Rydberg blockade on a line of 40, at detuning Δ = 1.5

40 atoms are numbered along a line, and atoms up to three places apart are blockaded. No such pair may be doubly excited. In units of half the Rabi frequency, H = −Σ σˣᵢ − Δk on the allowed configurations, where k counts excited atoms and Δ = 1.5. Bound the lowest energy E₀.

Bounds, including those on Hψ/ψ, ⟨k⟩ and the cliques' levels, are rounded outwards (lower ones down, upper ones up). Widths come from the printed bounds.

Keeping the blockade only inside the cliques {1,2,3,4}, {5,6,7,8}, {9,10,11,12}, {13,14,15,16}, {17,18,19,20}, {21,22,23,24}, {25,26,27,28}, {29,30,31,32}, {33,34,35,36}, {37,38,39,40} enlarges the space, which can only lower the energy. Each clique is then a superatom whose drive grows as √size, with lowest level −(1.5 + √(2.25 + 4×4))/2 > −2.887, so E₀ ≥ −10×2.887 = −28.87.

Off-diagonal elements are ≤ 0, so E₀ ≥ min Hψ/ψ for any ψ > 0 (Barta). The N(k) configurations with k excitations leave at most F(k) atoms free to be excited. Take ψ = 0.72ᵏ. Then Hψ/ψ (last column) is lowest for an excited set that leaves the most free:
k | N | such a set | F | −k/0.72 − 1.5k − 0.72F ≥
0 | 1 | {} | 40 | −28.8
1 | 40 | {1} | 36 | −28.81
2 | 666 | {1,5} | 32 | −28.82
3 | 5984 | {1,5,9} | 28 | −28.83
4 | 31,465 | {1,5,9,13} | 24 | −28.84
5 | 98,280 | {1,5,9,13,17} | 20 | −28.85
6 | 177,100 | {1,5,9,13,17,21} | 16 | −28.86
7 | 170,544 | {1,5,9,13,17,21,25} | 12 | −28.87
8 | 75,582 | {1,5,9,13,17,21,25,29} | 8 | −28.88
9 | 11,440 | {1,5,9,13,17,21,25,29,33} | 4 | −28.88
10 | 286 | {1,5,9,13,17,21,25,29,33,37} | 0 | −28.89
So this ψ gives E₀ ≥ −28.89. From above, ψ = 0.7ᵏ weights the rows by N×0.49ᵏ ≈ 1, 19.6, 160, 704, 1814, 2776, 2451, 1157, 251, 18.6, 0.228. The unrounded weights give ⟨k⟩ ≥ 5.193, so E₀ ≤ −(1.5 + 2/0.7)⟨k⟩ ≤ −22.62.

Now let ψ be any function of k. Barta gives E₀ ≥ −28.87 if every ratio r(k) = ψ(k+1)/ψ(k) has F(k)r(k) ≤ 28.87 − 1.5k − k/r(k−1). Rounding each down:
  r(0) = 28.87/40 → 0.721
  r(1) = (28.87 − 1.5 − 1/0.721)/36 → 0.721
  r(2) = (28.87 − 3 − 2/0.721)/32 → 0.721
  r(3) = (28.87 − 4.5 − 3/0.721)/28 → 0.721
  r(4) = (28.87 − 6 − 4/0.721)/24 → 0.721
  r(5) = (28.87 − 7.5 − 5/0.721)/20 → 0.721
  r(6) = (28.87 − 9 − 6/0.721)/16 → 0.721
  r(7) = (28.87 − 10.5 − 7/0.721)/12 → 0.721
  r(8) = (28.87 − 12 − 8/0.721)/8 → 0.721
  r(9) = (28.87 − 13.5 − 9/0.721)/4 → 0.721
and finally 28.87 − 15 − 10/0.721 ≈ 0.00037 ≥ 0. This is a tridiagonal eigenproblem with squared off-diagonals (k+1)F(k) = 40, 72, 96, 112, 120, 120, 112, 96, 72, 40. Rayleigh's upper bound replaces F(k) by its mean (k+1)N(k+1)/N(k), giving 40, 66.6, 80.9, 84.1, 78.1, 64.9, 47.2, 28.4, 12.3, 2.50.

Barta's and Rayleigh's bounds, each optimized separately, with parameters counted after symmetry and widths relative to the 8.406 that driving provably gains below −15:
  ψ(k), from the two tridiagonal eigenvalues (10 parameters): [−28.8601, −22.6845], 73%
  a factor per excited atom (20 parameters, 2 s): [−28.8601, −23.0181], 69%
  × a function of k (29 parameters, 5 s): [−27.8493, −23.0556], 57%
  eigenvector (all 571,388 configurations, 4 s): [−23.4061, −23.4060]

Elsewhere ψ(k) gives [−8.29, −7.63] at Δ = −4, [−20.01, −16.21] at Δ = 0, [−32.37, −25.43] at Δ = 2 and [−201.99, −200.12] at Δ = 20. For large Δ the ends approach −10Δ − 40/Δ and −10Δ − 2.50/Δ.